H at 10 bohr from a hard wall, in a magnetic field of 0.15, m = −1: a moment bootstrap for the energy, and which identities to add

An electron moves at distance r from a nucleus of charge 1 fixed at the origin. A magnetic field of strength 0.15 is parallel to z. In the symmetric gauge, and with spin left out, it adds 0.15²/8 times the squared distance from the axis, and 0.15/2 times the angular momentum about it. A hard wall confines it to z ≥ −10. E is the lowest level with angular momentum −1 about the z axis. In atomic units
  H = −∇²/2 + V, with V = −1/r + 9(r² − z²)/3200 − 3/40.
A large variational calculation gives E ≈ −0.152568 (computed). The task is to prove a lower bound without a basis set.

The configurations are |z| ≤ r with z ≥ −10. The lowest state is unique and has no nodes beyond those that its symmetry forces, so it is χ times a function of r and z, where χ = x − iy. As ∇²χ = 0, ∇²(χf) = χΔf, where Δf = ∇²f + 2∇χ·∇f/χ. Then
  |∇r|² = 1, |∇z|² = 1, ∇r·∇z = z/r, Δr = 4/r, Δz = 0.

Let ψ be the lowest state, ⟨X⟩ the mean of X with weight |ψ|², and g = ∇ ln(ψ/χ). For any function f, ⟨f(H − E)⟩ = 0, which after integrating by parts reads
  ⟨f|g|²/2 + f(V − E) − Δf/4⟩ = 0.
For any vector field Y, integrating by parts gives
  ⟨Y·g + div Y/2⟩ = 0,
where div includes the weight |χ|², so that div(h∇v) = ∇h·∇v + hΔv. Here Y and ∇f must stay bounded near the charges, have no jumps, and grow at most like a power, so that no boundary term is left. The bootstrap keeps a few of these identities, forgets that they come from a wave function, and allows any probability distribution of the configuration and of g that satisfies them. The bound is the lowest energy of any allowed distribution. An identity that this distribution already satisfies can't improve it alone. One that it violates may not either, if other distributions tie with it. To prove a bound, add the identities with multipliers, so that f and Y become sums. Completing the square in g gives
  ⟨f(V − E) − Δf/4 + div Y/2 − |Y|²/(2f)⟩ ≤ 0, provided that f ≥ 0.
So if the function in these brackets is nowhere negative with E₀ in place of E, then (E − E₀)⟨f⟩ ≥ 0, and E ≥ E₀. “Proved” means that this was verified rigorously for all configurations by Bernstein subdivision. Proved bounds are rounded down, and the gaps and their percentages come from the bounds and E as printed. Limits are for ε → 0⁺, and a vanishing probability can still add to a mean that is large there. The distributions are rounded, so they meet even the kept identities only to within about 3% of their terms.

Each round scans a list of 28 simple identities for single additions, taking each f with its matching Y. It also looks for groups, by adding all the identities up to some degree and, if they gain, dropping the least useful in turn. It sets aside additions that gain too little, are numerically doubtful, or would bring more than 6 new identities or 17 in all. Of the rest it keeps the one with the largest estimate of ln(old gap/new gap)/(n + 1), even if another has a better bound. Here n is the number of identities added, and the gap is to the computed E. Any other additions shown are picked afterwards, and only if their bounds are worse and don't nearly tie. The tests on the distributions also come afterwards, and play no part in the choice.

Start with (1) and (2):
  (1) f = 1: ⟨|g|²⟩/2 − ⟨1/r⟩ + 9⟨r² − z²⟩/3200 − 3/40 − E = 0.
  (2) Y = ∇r: ⟨∇r·g⟩ + 2⟨1/r⟩ = 0.
With f = 1 and Y = 0.5∇r, E ≥ −0.2 is proved, which leaves a gap of 0.047 to the computed E.
The allowed distribution with the lowest energy is about this one (computed), which no wave function has:
  probability 1 at r = 5, z = 5 (along +z), with g = −0.5∇r
  probability 0.05ε at r = ε, z = 0 (at the origin, at 90° to +z), with g = −0.5∇r

Round 1. Some of the candidate identities, tested on this distribution with E = −0.2:
  (3) f = z: ⟨z|g|²⟩/2 − ⟨z/r⟩ + 9⟨z(r² − z²)⟩/3200 − 3⟨z⟩/40 − E⟨z⟩ = 0.
    Here the left side is 0.63 − 1.00 + 0 − 0.38 + 1.00 ≈ 0.25.
  (4) Y = z∇z: ⟨z∇z·g⟩ + 1/2 = 0.
    Here the left side is −2.50 + 0.50 ≈ −2.00.
  (5) Y = r∇r: ⟨r∇r·g⟩ + 5/2 = 0.
    Here the left side is −2.50 + 2.50 ≈ 0.00.
  (6) Y = z∇r: ⟨z∇r·g⟩ + 5⟨z/r⟩/2 = 0.
    Here the left side is −2.50 + 2.50 ≈ 0.00.
  (7) Y = ∇z: ⟨∇z·g⟩ = 0.
    Here the left side is −0.500.
Adding identities to those kept so far would give (computed):
  (3), (4) and (5): E ≥ −0.162
  (3) and (6): no gain (meaning under about 1% of what is left to gain)
  (7): no gain
Keep (3), (4) and (5). Leaving one of them out would give, for example (computed):
  (3) and (5) alone: no gain
  (3) and (4) alone: E ≥ −0.186
With f = 1 + 0.008z and Y = (0.5 + 0.032r)∇r − 0.029z∇z, E ≥ −0.1624 is proved, which leaves a gap of 0.0098.

Round 2. Some of the candidate identities:
  (8) f = r²: ⟨r²|g|²⟩/2 − 5/2 − ⟨r⟩ + 9⟨r²(r² − z²)⟩/3200 − 3⟨r²⟩/40 − E⟨r²⟩ = 0.
  (9) Y = r²∇r: ⟨r²∇r·g⟩ + 3⟨r⟩ = 0.
  (10) Y = rz∇z: ⟨rz∇z·g⟩ + ⟨r⟩/2 + ⟨z²/r⟩/2 = 0.
  (11) f = r: ⟨r|g|²⟩/2 − ⟨1/r⟩ − 1 + 9⟨r(r² − z²)⟩/3200 − 3⟨r⟩/40 − E⟨r⟩ = 0.
  (12) f = rz: ⟨rz|g|²⟩/2 − 3⟨z/r⟩/2 − ⟨z⟩ + 9⟨rz(r² − z²)⟩/3200 − 3⟨rz⟩/40 − E⟨rz⟩ = 0.
  (13) Y = rz∇r: ⟨rz∇r·g⟩ + 3⟨z⟩ = 0.
Adding identities to those kept so far would give (computed):
  (8), (9) and (10): E ≥ −0.1528
  (11): no gain
  (12) and (13): no gain
Keep (8), (9) and (10). Leaving one of them out would give, for example (computed):
  (8) and (9) alone: E ≥ −0.1616
  (8) and (10) alone: E ≥ −0.1611
With f = 1 + 0.0025r² and Y = (0.5 + 0.0234r + 0.0048r²)∇r + (−0.00664z − 0.00405rz)∇z, E ≥ −0.15282 is proved, which leaves a gap of 0.00025.
The allowed distribution with the lowest energy is about this one (computed), which no wave function has:
  probability 0.571 at r = 2.6, z = 0 (at 90° to +z), with g = −0.583∇r
  probability 0.15 at r = 6.2, z = −0.1 (at 91° to +z), with g = −0.757∇r − 0.0029∇z
  probability 0.11 at r = 4.7, z = 4.7 (along +z), with g = −0.679∇r + 0.11∇z
  probability 0.089 at r = 6.1, z = 0 (at 90° to +z), with g = −0.751∇r
  probability 0.08 at r = 4.8, z = −4.8 (along −z), with g = −0.684∇r − 0.12∇z
  probability 0.013ε at r = ε, z = 0 (at the origin, at 90° to +z), with g = −0.5∇r

Round 3. Some of the candidate identities, tested on this distribution with E = −0.15282:
  (7) as above.
    Here the left side is −0.0161.
  (11) as above.
    Here the left side is 0.82 − 0.31 − 1.00 + 0.19 − 0.29 + 0.59 ≈ 0.00.
  (14) Y = z²∇r: ⟨z²∇r·g⟩ + 3⟨z²/r⟩ = 0.
    Here the left side is −2.42 + 2.70 ≈ 0.28.
  (15) f = rz²: ⟨rz²|g|²⟩/2 − ⟨r⟩/2 − 2⟨z²/r⟩ − ⟨z²⟩ + 9⟨rz²(r² − z²)⟩/3200 − 3⟨rz²⟩/40 − E⟨rz²⟩ = 0.
    Here the left side is 3.26 − 1.93 − 1.80 − 4.27 + 0.001 − 1.52 + 3.10 ≈ −3.16.
  (16) Y = rz²∇r: ⟨rz²∇r·g⟩ + 7⟨z²⟩/2 = 0.
    Here the left side is −11.5 + 15.0 ≈ 3.5.
  (17) Y = r³∇r: ⟨r³∇r·g⟩ + 7⟨r²⟩/2 = 0.
    Here the left side is −59.6 + 60.2 ≈ 0.6.
  (18) f = r³: ⟨r³|g|²⟩/2 − 9⟨r⟩/2 − ⟨r²⟩ + 9⟨r³(r² − z²)⟩/3200 − 3⟨r³⟩/40 − E⟨r³⟩ = 0.
    Here the left side is 20.9 − 17.4 − 17.2 + 6.2 − 6.5 + 13.2 ≈ −0.8.
  (12) as above.
    Here the left side is 0.074 − 0.041 − 0.118 − 0.010 − 0.037 + 0.075 ≈ −0.057.
  (13) as above.
    Here the left side is −0.273 + 0.354 ≈ 0.081.
Adding identities to those kept so far would give (computed):
  (7): no gain
  (11), (14), (15), (16), (17) and (18): E ≥ −0.152672
  (12) and (13): no gain
  (11): no gain
Keep (11), (14), (15), (16), (17) and (18). Leaving one of them out would give, for example (computed):
  (11), (14), (15), (16) and (17) alone: E ≥ −0.152714
  (11), (14), (15), (16) and (18) alone: E ≥ −0.152764
With f = 1 + 0.02r − 0.001942r² + 0.000043r³ + 0.00009rz² and Y = (0.510024 + 0.028394r + 0.00359r² − 0.00057z² − 0.00016r³ + 0.00021rz²)∇r + (−0.00712z − 0.00381rz)∇z, E ≥ −0.152676 is proved, which leaves a gap of 0.00011.
One more round was tried, but did not end in a better proved bound.

With 14 identities, the gap is 0.23% of the first one.